Error bounds on the dipole moment μ_z of MgBr⁻

MgBr⁻ has a bond of 2.65 Å, with z pointing from Mg to Br. Ĥ is the Coulomb Hamiltonian of 10 electrons (38 more are frozen) in 8 orbitals: 10σ² 11σ² 5π⁴ 12σ² of Hartree–Fock (RHF) in aug-cc-pVDZ, and the 3 virtual combinations closest to the ANO-RCC-MB space. Its rounded integrals define a finite-basis problem, not the continuum one. Energies are in mEh, with totals counted from E(RHF) = −2772.100 Eh. The Fock levels are 10σ −776 (93% on Br), 11σ −255 (87% on Br), 5π −219 (97% on Br), 12σ −58 (94% on Mg), 6π 235 (97% on Mg) and 13σ 330 (86% on Mg). Percentages are uncertified weights of orbitals on atoms and, below, of vectors in excitations i → a of the RHF determinant (only the largest are listed).

ψ is the lowest of 328 ¹A₁ states (in C₂v), and A is the dipole moment μ_z, Σqz over all charges q, about the centre of nuclear charge (in D). Operators are projected on these states. Atomic orbitals are the valence ANO-RCC-MB functions, projected on the active orbitals and Löwdin-orthogonalized. Enclose ⟨A⟩ in ψ from the means E, a and standard deviations σ, Δ of Ĥ, A in trial states φ: the normalized Møller–Plesset wavefunctions through a given order. A sharp floor under the second level may be used. Bounds are rounded outwards. Widths are taken from the printed bounds; other table entries, intermediate steps and diagnostics use unrounded values.

As an exception, ratios quoted in the text come from the printed numbers. Bounds on sin θ and the margin after ± are rounded up, and the worst-case cos θ down.

The one-electron matrix of A has the rounded eigenvalues −6.14, −3.17 (×2), −0.78, 5.34, 9.65 (×2), 15.4, and the frozen electrons add 3.79. Filling the unrounded ones from either end with 5 pairs gives A₋ = −12.1 ≤ A ≤ A₊ = 82.4. Shell by shell, RHF gives 3.786 (frozen electrons) − 2×3.018 (10σ) − 2×2.177 (11σ) − 4×3.030 (5π) + 2×12.113 (12σ) ≈ 5.50. The determinant's Δ² = 2×5.09² (12σ → 13σ) + 2×1.94² (11σ → 13σ) + 4×1.34² (5π → 6π) ≈ 8.16², and its σ² = 101² is 43% 12σ² → 6π², 12% 12σ² → 13σ² and 8.4% 11σ 12σ → 6π². The second ¹A₁ level (79% 12σ → 13σ), rounded down, is β = 215. A verified Cholesky factorization of Ĥ − β plus a rank-one term proves that only ψ lies below it (this step needs the whole matrix, and is not timed below).

Write ψ = φ cos θ + χ sin θ, with χ ⊥ φ. Any admixture of levels above β adds to the spread of φ's energy, so (Temple, Eckart) tan θ ≤ σ/(β − E), which for order 1 is 42.86/(215 + 18.5): at worst, sin θ = 0.1806 and cos θ = 0.9835. If B ⪰ 0 has mean b in φ, Cauchy–Schwarz gives ⟨B⟩ ≥ ⟨ψ|B|φ⟩²/b ≥ (b cos θ − Δ sin θ)²/b for a positive bracket (Weinhold). Here a = 5.44 and Δ = 7.783. For B = A + 12.1 the bracket is 17.54×0.9835 − 7.783×0.1806 = 15.84, so ⟨A⟩ ≥ −12.1 + 15.84²/17.54 ≈ 2.2. For B = 82.4 − A the bracket is 76.96×0.9835 − 7.783×0.1806 = 74.28, so ⟨A⟩ ≤ 82.4 − 74.28²/76.96 ≈ 11. Without Δ, the bound a ± (A₊ − A₋) sin θ = 5.44 ± 17.1 is 4.0 times as wide.

The same steps for each trial state, with the milliseconds taken to find it, give:
φ | dimension | ms | E | σ | a | Δ | sin θ ≤ | lower | upper
RHF | 1 | <0.1 | 0.0 | 101 | 5.50 | 8.16 | 0.427 | −3.4 | 25.7
order 1 | 44 | 0.2 | −18.5 | 42.9 | 5.44 | 7.78 | 0.181 | 2.2 | 10.7
order 2 | 251 | 0.4 | −22.3 | 20.2 | 5.28 | 7.79 | 0.0850 | 3.8 | 7.2
order 3 | 328 | 0.5 | −23.2 | 10.2 | 5.12 | 7.80 | 0.0428 | 4.4 | 6.0
order 4 | 328 | 0.5 | −23.4 | 5.67 | 5.04 | 7.82 | 0.0238 | 4.65 | 5.46
order 6 | 328 | 0.6 | −23.4 | 3.33 | 4.98 | 7.83 | 0.0140 | 4.75 | 5.22
order 8 | 328 | 0.7 | −23.4 | 3.05 | 4.98 | 7.83 | 0.0128 | 4.77 | 5.19

The RHF value, 5.5005, is first excluded by order 4, and order 8 proves that correlation in this space lowers ⟨A⟩ by 0.31 to 0.74 D. ⟨A⟩ is positive, as order 1 is the first to prove. The width at order 8 is 81% of 0.519, the distance from RHF's 5.500 to the uncertified true 4.981.

Diagonalization (uncertified) gives E₀ = −23.44 and ⟨A⟩ = 4.981, and locates the slack. For some of the trial states, the table compares the bound on sin θ that an exact E₀ would allow with the true value, and then shows what the error χ is made of and how much it changes ⟨A⟩:
φ | E − E₀ | Eckart's √((E − E₀)/(β − E₀)) | true sin θ | χ | unsigned cosine of χ and (A − a)φ | linear term, sin 2θ ⟨χ, Aφ⟩ | ⟨A⟩ − a
order 1 | 4.9 | 0.15 | 0.12 | 87% doubles | 0.20 | −0.39 | −0.45
order 2 | 1.1 | 0.068 | 0.059 | 80% doubles | 0.31 | −0.29 | −0.30
order 3 | 0.24 | 0.032 | 0.027 | 74% doubles | 0.33 | −0.14 | −0.14
order 4 | 0.048 | 0.015 | 0.012 | 70% doubles | 0.31 | −0.057 | −0.057
order 6 | 0.0037 | 0.0040 | 0.0018 | 39% doubles | 0.0022 | −6.1×10⁻⁵ | −1.9×10⁻⁵

At order 2, the bound on sin θ is 1.4 times the truth: it allows for an error only 238 above E₀, while the root-mean-square excitation is 341.

With order 8's sin θ ≤ 0.0128, other observables are bounded too:
observable | range | RHF | a | Δ | lower | upper
quadrupole moment Θ_zz, ½Σq(3z² − r²) over all charges q, about the centre of nuclear charge (in ea₀²) | [−93, 22] | −21.3 | −18.6 | 21.2 | −19.2 | −18.0
Mg–Br π bond order, ½(u†v + v†u) summed over spin, for their atomic p_x orbitals u and v | [−1, 1] | 0.313 | 0.322 | 0.654 | 0.304 | 0.339

Varying Mg–Br, with new orbitals, order 8 gives:
Mg–Br | β − E | σ | sin θ ≤ | range | a | Δ | lower | upper
2.30 Å | 253 | 0.769 | 0.00305 | [−11.4, 74.1] | 6.798 | 7.71 | 6.751 | 6.846
2.65 Å | 238 | 3.05 | 0.0128 | [−12.1, 82.4] | 4.98 | 7.83 | 4.77 | 5.19
3.10 Å | 220 | 8.74 | 0.0397 | [−14, 94] | 2.4 | 7.79 | 1.7 | 3.2
3.60 Å | 210 | 11.7 | 0.0557 | [−14, 107] | −0.1 | 7.42 | −1.0 | 1.1
4.20 Å | 206 | 7.43 | 0.0361 | [−15, 123] | −2.3 | 6.79 | −2.8 | −1.6

So ⟨A⟩ falls at each step from 2.30 Å to 4.20 Å, and it has opposite signs at 3.10 Å and 4.20 Å.